Stretching zero-point energy of difluoroacetaldehyde

Consider the 6 bonds of difluoroacetaldehyde (SMILES O=CC(F)F), with the dihedral H–C–C–O near 0°, leaving out all other motion: 1 and 2 are C–F (1.356 Å, a = 2.08 Å⁻¹); 3 is C–C (1.529 Å, a = 1.93 Å⁻¹); 4 is C–O (1.200 Å, a = 2.2 Å⁻¹); 5 is C–H (1.103 Å, a = 1.94 Å⁻¹); 6 is C–H (1.120 Å, a = 1.97 Å⁻¹). With Δrᵢ a bond's extension and aᵢ its Morse parameter, let xᵢ = aᵢΔrᵢ ∈ ℝ, pᵢ = −i∂/∂xᵢ and yᵢ = 1 − exp(−xᵢ). Wilson's kinetic matrix and B3LYP/def2-SVP force constants, rounded and without couplings under 0.4%, give symmetric matrices g and f. In cm⁻¹, H = p·gp + y·fy, with

p·gp = 9.92(p₁² + p₂²) + 10.5p₃² + 11.9p₄² + 68.2p₅² + 70.4p₆² − 3.8p₁p₂ − 3.5(p₁p₃ + p₂p₃) − 3.9(p₁p₅ + p₂p₅ + p₃p₅) − 6.5p₃p₄ − 4.2p₃p₆ − 6.7p₄p₆,
y·fy = 36000(y₁² + y₂²) + 27200y₃² + 75400y₄² + 35200y₅² + 30700y₆² + 9600y₁y₂ + 4000(y₁y₃ + y₂y₃) + 1000(y₁y₄ + y₂y₄) + 2400(y₁y₅ + y₂y₅) + 760(y₁y₆ + y₂y₆) + 7800y₃y₄ + 280y₃y₅ + 650y₃y₆ + 520y₄y₅ + 6400y₄y₆.

Bound its lowest eigenvalue E. All claims are about this model, not about experiment.

Bounds, including any figure marked "at least", are rounded outwards (lower ones down, upper ones up); within lower bounds, ε and d·η/2 are rounded up, and the bonds' energies down. The percentages below come from the printed numbers.

Uncoupled, each bond would be a Morse oscillator with energy √(gᵢᵢfᵢᵢ) − gᵢᵢ/4, in all 2·595.115 + 531.791 + 944.263 + 1532.350 + 1452.529 = 5651.163. Since |2gᵢⱼpᵢpⱼ| ≤ ε(gᵢᵢpᵢ² + gⱼⱼpⱼ²) for ε = |gᵢⱼ|/√(gᵢᵢgⱼⱼ), and likewise for f, paying for the cross terms leaves the shares (0.561, 0.561, 0.214, 0.593, 0.777, 0.806) of the gᵢᵢ and (0.746, 0.746, 0.768, 0.82, 0.921, 0.897) of the fᵢᵢ. So E ≥ 2·385.2 + 216.09 + 658.76 + 1297.45 + 1235.84 = 4178.54, and with one quantum in bond 3 the next level is at least 4607.35.

Completing a square with any vector field F(x) gives p·gp ≥ div F − F·g⁻¹F. Take F = N(y − η) for a matrix N with diagonal d, so that div F = Σdᵢ(1 − yᵢ), and put η = f⁻¹d/2. What remains is a quadratic form, and

E ≥ tr N − d·η/2 whenever f − Nᵀg⁻¹N ⪰ 0.

For N = diag(482, 482, 301.6, 782, 1436.9, 1381) that matrix has the pivots 10100, 9860, 15800, 14700, 1820, 3.71, and E ≥ 4865.5 − 34.01. The choice N = √(gf) makes the matrix vanish. Its trace is half the sum of the harmonic frequencies 920.3, 1182.8, 1214.6, 1884.3, 2934.8, 3096.8, which before their rounding is at least 5616.78. It has d = (583.03, 583.03, 505.36, 932.12, 1547.48, 1465.77) and η = (0.00588, 0.00588, 0.00737, 0.00466, 0.0215, 0.0232), whose unrounded values give d·η/2 ≤ 41.09.

From above, take the product of exp(−bᵢ(1 − mᵢ)xᵢ + bᵢyᵢ), with b = (60.24, 60.24, 50.9, 79.6, 22.72, 20.88) and means ⟨y⟩ = m = (0.00603, 0.00603, 0.00787, 0.00473, 0.0215, 0.0232). Its energy is 2806.50 (kinetic) + 2806.56 (variances) + 41.62 (m·fm). Ritz's method multiplies it by polynomials in y. Each distance below is to the best opposite bound, 5575.69 or 5575.98, relative to the anharmonic correction 41.09.

method | bound | distance | time
N diagonal | ≥ 4831.49 | 1810% | 40 ms
N on bonds that meet (24 entries) | ≥ 5566.5 | 23% | 40 ms
N full (36 entries) | ≥ 5575.69 | 0.71% | 9 ms
degree 0 (1 function) | ≤ 5654.7 | 192% | 40 ms
degree 2 (28 functions) | ≤ 5580.7 | 12% | 50 ms
degree 4 (210 functions) | ≤ 5576.29 | 1.5% | 70 ms
degree 6 (924 functions) | ≤ 5576.00 | 0.75% | 80 ms
degree 8 (3003 functions) | ≤ 5575.98 | 0.71% | 200 ms

Temple's inequality cannot start, since 4607.35 is 969 below the trial energy. So 5575.69 ≤ E ≤ 5575.98 for difluoroacetaldehyde, and the uncoupled value is too high by at least 75.

Forcing some entries of N to zero, and maximizing its trace again, shows what the 5 kinds of pair with the largest |NᵢⱼNⱼᵢ| are worth; the loss is the fall in the lower bound. Couplings are relative to the geometric mean of the diagonal, and the correlation of the y's is the Ritz state's.

pairs | bonds | in g | in f | correlation | loss
(3,4) | C–C, C–O | −0.291 | 0.086 | −0.185 | 150
(1,3) (2,3) | C–F, C–C | −0.171 | 0.064 | −0.119 | 100
(3,6) | C–C, C–H | −0.077 | 0.011 | −0.037 | 55
(3,5) | C–C, C–H | −0.073 | 0.005 | −0.033 | 49
(1,2) | C–F, C–F | −0.192 | 0.133 | −0.163 | 44

For other masses, recalculate the full N, and the Ritz value at degree 8 with b and m adapted to the new g. A deuteron on bond 5 makes g₅₅ = 36.75 and 5167.15 ≤ E ≤ 5167.46. A deuteron on bond 6 makes g₆₆ = 37.97 and 5187.90 ≤ E ≤ 5188.21. In this model deuterium therefore prefers bond 5 (C–H), by at least 20 cm⁻¹.

Gaps and ratios use the printed bounds unless stated. Intermediate decimals and uncertified values are each rounded from full precision. The final lower bound is that of the full N, kept to eight decimals.